The fourth P° level of three bosons on a centre of charge 18, by projecting the repulsion

Three identical spinless bosons of unit mass and charge −1 move around a fixed charge Z = 18. In the continuum and in atomic units, H = Σᵢ(pᵢ²/2 − 18/rᵢ) + Σᵢ<ⱼ 1/rᵢⱼ. The sector P° has L = 1 and odd parity, with multiplets at E₁ ≤ E₂ ≤ …. Enclose E₄.

Bounds and ranges are rounded outwards (lower ends down, upper ends up), with the blocks' levels rounded down. The shares kept and each step's gap come from the printed numbers.

Without repulsion the orbitals lie at −162/n², and P° begins with 1s²2p at −364.5; 1s²3p at −342; 1s²4p at −334.125; 1s²5p at −330.48; 1s²6p at −328.5. So E₄ ≥ −330.48. As Z → ∞ the fourth level becomes 1s²5p. The hydrogenic Slater integrals of 1s²5p, in units of Z, are F⁰ = 5/8 for 1s²; F⁰ = 0.03949, G¹ = 0.002787 for 1s5p.

For a projector P on pair functions, Cauchy–Schwarz gives 1/r₁₂ ≥ P(P r₁₂ P)⁻¹P (Bazley). With a single function this replaces ⟨1/r₁₂⟩ by 1/⟨r₁₂⟩. At Z = 18 the three pairs of 1s²5p P° are:
pair | number | ⟨1/r₁₂⟩ | ⟨r₁₂⟩ | share kept
1s² S | 1 | F⁰ = 11.25 | 0.1215 | 73%
1s5p P° | 2 | F⁰ + G¹/3 = 0.7275 | 2.030 | 68%
Summed over pairs, that keeps 9.22 of a repulsion of 12.7.

Let P cover all pairs from 1s, 2p–5p, so that a boson outside this set feels no repulsion. Lower all omitted orbitals of each l to the first of them, written for instance ≥6p (Fox). This comparison Hamiltonian splits into blocks. The inner block, with all three in the set, has 44 states, starting at −348.737, −330.449, −324.032 and −321.081. The others have infinitely degenerate levels. Here are the lowest few, one for each symmetry of the core, which is named by its largest component:
1s² S + ≥6p: −315.716 − 162/36 ≥ −320.216
1s2p P° + ≥2s: −198.734 − 162/4 ≥ −239.234
No such block undercuts −321.081, so E₄ ≥ −321.081.

Next we add hydrogenic shells or compact orbitals r^(l+j) exp(−36r), j = 0, 1, …, whose one-boson levels are also replaced by lower bounds. Compact (1,1) means one s and one p in all. At each step E₄ lies above the lesser of the two block columns, and below full CI in the same orbitals, all verified in interval arithmetic. Gaps are relative to 12.494, the best CI energy's rise above −330.48, and times leave out the integrals and the other moves.
step | added | states | inner block's fourth level | lowest other block | CI | gap | seconds | other moves tried, and their gaps
1 | 1s, 2p–5p | 44 | −321.081 | S + ≥6p at −320.216 | −317.351 | 30% | 0.06 | –
2 | compact (1,1) | 90 | −319.067 | S + ≥6p at −318.209 | −317.431 | 13% | 0.03 | 6p: 26%
3 | compact (2,2,1) | 192 | −318.636 | S + ≥6p at −317.793 | −317.530 | 8.9% | 0.07 | 6p: 9.8%
4 | 6p | 273 | −318.576 | S + ≥7p at −316.600 | −317.871 | 5.6% | 0.1 | compact (3,3,2,1): 7.3%; 3d: 8.8%
5 | compact (3,3,2,1) | 556 | −318.432 | S + ≥7p at −316.481 | −317.904 | 4.2% | 0.1 | 7p: 5.2%; 3d: 5.6%
6 | compact (5,4,3,2) | 1116 | −318.350 | S + ≥7p at −316.422 | −317.922 | 3.4% | 0.2 | 7p: 3.8%; 3d: 4.2%
7 | compact (7,6,5,4,3) | 3578 | −318.246 | S + ≥7p at −316.358 | −317.948 | 2.4% | 0.4 | 7p: 3.0%; 3d: 3.4%
8 | 7p | 4008 | −318.223 | S + ≥8p at −315.583 | −317.972 | 2.0% | 0.5 | 3d: 2.4%
9 | 8p | 4479 | −318.213 | S + ≥9p at −315.051 | −317.981 | 1.9% | 0.5 | 3d: 2.0%
10 | 9p | 4994 | −318.207 | S + ≥10p at −314.671 | −317.986 | 1.8% | 0.6 | 3d: 1.9%
Thus −318.207 ≤ E₄ ≤ −317.986, from step 10.

These diagnostics are uncertified, and use unrounded values. The last CI state's repulsion of 12.3 comes mainly from the pair symmetries below. The fourth column is the share that the projection misses in each step's own CI state. The last is how far the fourth inner level, whichever state that then is, falls if this symmetry's repulsion is dropped.
symmetry | pairs | repulsion | missed at steps 1–10 | fall
S | 1.00 | 10.9 | 26%, 6.5%, 3.3%, 3.3%, 2.4%, 1.9%, 1.3%, 1.3%, 1.3%, 1.3% | 10.9
P° | 2.00 | 1.32 | 38%, 26%, 16%, 6.7%, 3.9%, 2.6%, 1.3%, 0.96%, 0.84%, 0.78% | 1.32
In all 0.15 is missed, 93% of it in S pairs, against a last gap of 0.221. Traces aside, the CI state (in brackets, the inner block's) has 2.000 (2.000) s and 1.000 (1.000) p bosons, and in unscreened orbitals it includes 82% (86%) 1s²5p, 11% (7.8%) 1s²6p, 3.8% (3.1%) 1s²4p and 1.1% (0.67%) 1s²7p.

The P° continuum starts at the lowest S level of two bosons, which a separate calculation puts in [−312.91, −312.90]. So E₄ is bound by 5.07 to 5.31. Step 10's other eigenvalues put E₁ in [−344.854, −344.641], E₂ in [−327.259, −327.048] and E₃ in [−321.073, −320.857]. With the inner block's next level in place of its fourth, the lower bound on E₅ first clears −317.986 at step 3, with −317.793, and reaches −316.649 at step 10, which proves E₅ − E₄ ≥ 1.337.

Beyond first order, Δ = E₄ + (51/50)Z² − 0.70584Z lies in [−0.433, −0.211]. Projection and CI at other charges give:
Z = 6 (1s, 2p–8p + 25 compact): E₄ in [−32.767, −32.722], Δ in [−0.283, −0.237]
Z = 10 (1s, 2p–9p + 25 compact): E₄ in [−95.273, −95.169], Δ in [−0.332, −0.227]